Particular solutions in a convex triangle

The vertices are A(0, 0), B(6, 5) and C(1, 4), anticlockwise. Enclose the lowest eigenvalues of the continuum −∇² with hard walls.

Bounds are rounded outwards (lower ones down, upper ones up), and the relative error ε is rounded up.

In polar coordinates about a corner, with θ = 0 on the next side and continuous across the polygon, write [ν] = J_ν(1.77r) sin νθ. If ν is a multiple of 180°/angle, this vanishes on both adjacent sides. The sum u of the terms below solves −∇²u = 1.77²u exactly, and is fitted to be small on the walls. Every fit starts from an accurate finite-element estimate of the level.

corner | angle | terms | r, θ at (2, 3) | value there
A | 36.16° | none | 3.606, 16.5° | 0
B | 28.50° | none | 4.472, 15.3° | 0
C | 115.35° | 1.96[1.561] − 0.17[3.121] + 0.77[4.682] − 0.01[6.242] − 0.32[7.803] | 1.414, 59.0° | 0.997

side | u at its midpoint, corner by corner | proved bound on its size along the side
AB | 0.0100 | 0.019
BC | 0 | 7.9×10⁻¹⁴⁰
CA | 0 | 7.9×10⁻¹⁴⁰

On the disc of radius 1 about (2, 3), the angular mean of u is 0.997 J₀(1.77r), whose square integrates to 0.997²π×1²(J₀² + J₁²), with J₀ = 0.357 and J₁ = 0.581 at the rim. So ‖u‖ ≥ 1.20. Then ε = (wall maximum)√area/‖u‖ ≤ 0.019√9.5/1.20 ≤ 0.049, and Moler–Payne puts a level between 1.77²/(1 ± ε), in [2.98, 3.30]. It is λ₁, since finite elements prove λ₂ ≥ 5.45. Longer sums, with the wavenumber refitted, give:

terms | relative error ε | lower | upper | time
8 | 0.013 | 3.107 | 3.190 | 60 ms
16 | 3.9×10⁻⁵ | 3.14793 | 3.14819 | 0.1 s
24 | 4.7×10⁻⁷ | 3.1480596 | 3.1480627 | 0.1 s

With one corner left out and all 24 terms placed at the others, ε is 0.067 without C (ν = 1.561), 2.2×10⁻⁸ without B (ν = 6.317) and 1.6×10⁻⁸ without A (ν = 4.978).

Higher levels are enclosed in the same way, and numbered by finite-element bounds on their neighbours.

level | the one before ≤ | the next ≥ | ε, 24 terms | enclosure
2 | 3.15 | 7.58 | 3.4×10⁻⁷ | 5.4897100 to 5.4897138
3 | 5.49 | 9.81 | 1.7×10⁻⁶ | 7.663137 to 7.663164
4 | 7.67 | 10.5 | 9.2×10⁻⁶ | 9.93708 to 9.93727